Lowest energy at 6 flux quanta per cell in a square lattice with plane group p4gm

A spinless charge in the infinite plane has H = (−i∇ − A)² + V, with

V = 0.2 C₁ + 0.2 C₂ − 0.3 C₃
C₁ = cos 2x + cos 2y
C₂ = sin 2x sin y − sin x sin 2y
C₃ = cos 2x cos 2y

Lengths are in units of a/2π and energies of (2πħ/a)²/2m, for a square of side a. Reciprocal vectors G = (h, j) have integer entries, and |G|² = h² + j². The field B = curl A is uniform, and B times the cell's area is 2π × 6. Bound the bottom E₀ of the spectrum.

Bounds are rounded outwards (lower ones down, upper ones up) unless marked ≈, and the factors exp(−X/2) and √(1 − exp(−X)) below are rounded up. Percentages come from the printed numbers.

The cell's area is 4π², so B ≈ 0.95492966, and without V the Landau levels are (2n + 1)B. Term by term V ≥ −(0.2×2 + 0.2×2 + 0.3×1) = −1.1, and subdividing the cell proves V ≥ v = −0.776. Hence E₀ ≥ B + v ≥ 0.178. By the diamagnetic inequality, E₀ is also at least its value with no field, which plane waves put above −0.018. To mix the two, let K = (−i∇ − A)² ≥ B and write H = 0.8K + (0.2K + V). The bracket is at least the bottom of −0.2∇² + V, which plane waves put above −0.108. So E₀ ≥ 0.8B − 0.108 ≥ 0.655, better than either.

Let P project on the lowest Landau level. It turns a wave exp(iG·r) into exp(−X/2) times a unitary, with X = |G|²/2B. These are the waves of V and V²:

wave | G² | sum of coefficients' sizes ≤ | X | exp(−X/2) ≤
C₁ | 4 | 2 | 2.094 | 0.351
C₂ | 5 | 2 | 2.618 | 0.271
C₃ | 8 | 1 | 4.19 | 0.124
C₄ = cos x cos y | 2 | 1 | 1.047 | 0.593
C₅ = cos 3x cos y + cos x cos 3y | 10 | 2 | 5.24 | 0.073
C₆ = sin 3x sin 2y − sin 2x sin 3y | 13 | 2 | 6.81 | 0.034
C₇ = cos 4x + cos 4y | 16 | 2 | 8.38 | 0.016
C₈ = sin 4x sin y − sin x sin 4y | 17 | 2 | 8.90 | 0.012
C₉ = cos 3x cos 3y | 18 | 1 | 9.425 | 0.009
C₁₀ = cos 4x cos 2y + cos 2x cos 4y | 20 | 2 | 10.5 | 0.006
C₁₁ = sin 4x sin 3y − sin 3x sin 4y | 25 | 2 | 13.1 | 0.002
C₁₂ = cos 4x cos 4y | 32 | 1 | 16.8 | 0.001

So ‖PVP‖ ≤ 0.4×0.351 + 0.4×0.271 + 0.3×0.124 = 0.286. Each wave leaks out of the level with amplitude √(1 − exp(−X)), so the squared coupling to higher levels is at most (0.4×0.937 + 0.4×0.963 + 0.3×0.993)² ≤ 1.120. It's also at most ‖PV²P‖, and
V² = 0.0825 − 0.07 C₁ − 0.04 C₂ + 0.08 C₃ − 0.02 C₄ + 0.02 C₅ − 0.04 C₆ + 0.0325 C₇ + 0.07 C₈ − 0.02 C₉ − 0.05 C₁₀ − 0.03 C₁₁ + 0.0225 C₁₂
makes that at most 0.0825 + 0.14×0.351 + 0.08×0.271 + 0.08×0.124 + 0.02×0.593 + 0.04×0.073 + 0.08×0.034 + 0.065×0.016 + 0.14×0.012 + 0.02×0.009 + 0.1×0.006 + 0.06×0.002 + 0.0225×0.001 ≤ 0.185. The two blocks of H are at least B − 0.286 ≥ 0.6689 and 3B + v ≥ 2.0887. The 2×2 matrix with that diagonal and squared coupling 0.185 gives E₀ ≥ 0.548, which is no improvement. From above, the level's Gaussian state damps each wave by exp(−X). Centred at (1/2, 1/2)π, where C₁ ≈ −2.00, C₂ ≈ 0 and C₃ ≈ 1.00, it gives E₀ ≤ 0.902.

The unitaries for (1, 0) and (0, 1) commute up to exp(±2πi × 1/6), so they reduce to 6×6 clock and shift matrices, times phases exp(iθ₁) and exp(iθ₂). Now let P keep N levels. At each θ, Ritz's method gives an upper bound. Any E < (2N + 1)B + v is a lower one if no eigenvalue falls below it on subtracting [PV²P − (PVP)²]/[(2N + 1)B + v − E] (Schur). The best state's energy is stationary in θ, so a grid of half-spacing δ misses it by at most ½Σ|V(G)|(|h| + |j|)²δ² ≈ 5.00δ², an allowance that the lower bounds include.

N | (2N + 1)B + v | E₀ ≥ | E₀ ≤ | width/(B − E₀) | allowance for θ | time
1 | 2.09 | 0.770 | 0.849 | 62% | 0.00047 | 0.5 s
2 | 4.00 | 0.815 | 0.848 | 26% | 0.00047 | 0.6 s
4 | 7.82 | 0.8264 | 0.8291 | 2.1% | 5.2×10⁻⁵ | 1.1 s
8 | 15.46 | 0.82706 | 0.82722 | 0.13% | 5.8×10⁻⁶ | 3.6 s
14 | 26.92 | 0.8270815 | 0.8270880 | 0.0051% | 5.8×10⁻⁶ | 8.5 s

So 0.8270815 ≤ E₀ ≤ 0.8270880, and the lattice lowers the energy by between 0.1278416 and 0.1278482. The lowest level's upper bound alone finds 83% of the proved 0.1278416. At other fields:

flux quanta | B | E₀ | B − E₀
0 | 0 | [−0.018, −0.017] | [0.017, 0.018]
3 | 0.4775 | [0.418, 0.421] | [0.056, 0.060]
6 | 0.95492966 | [0.8270815, 0.8270880] | [0.1278416, 0.1278482]
12 | 1.9099 | [1.681, 1.682] | [0.227, 0.229]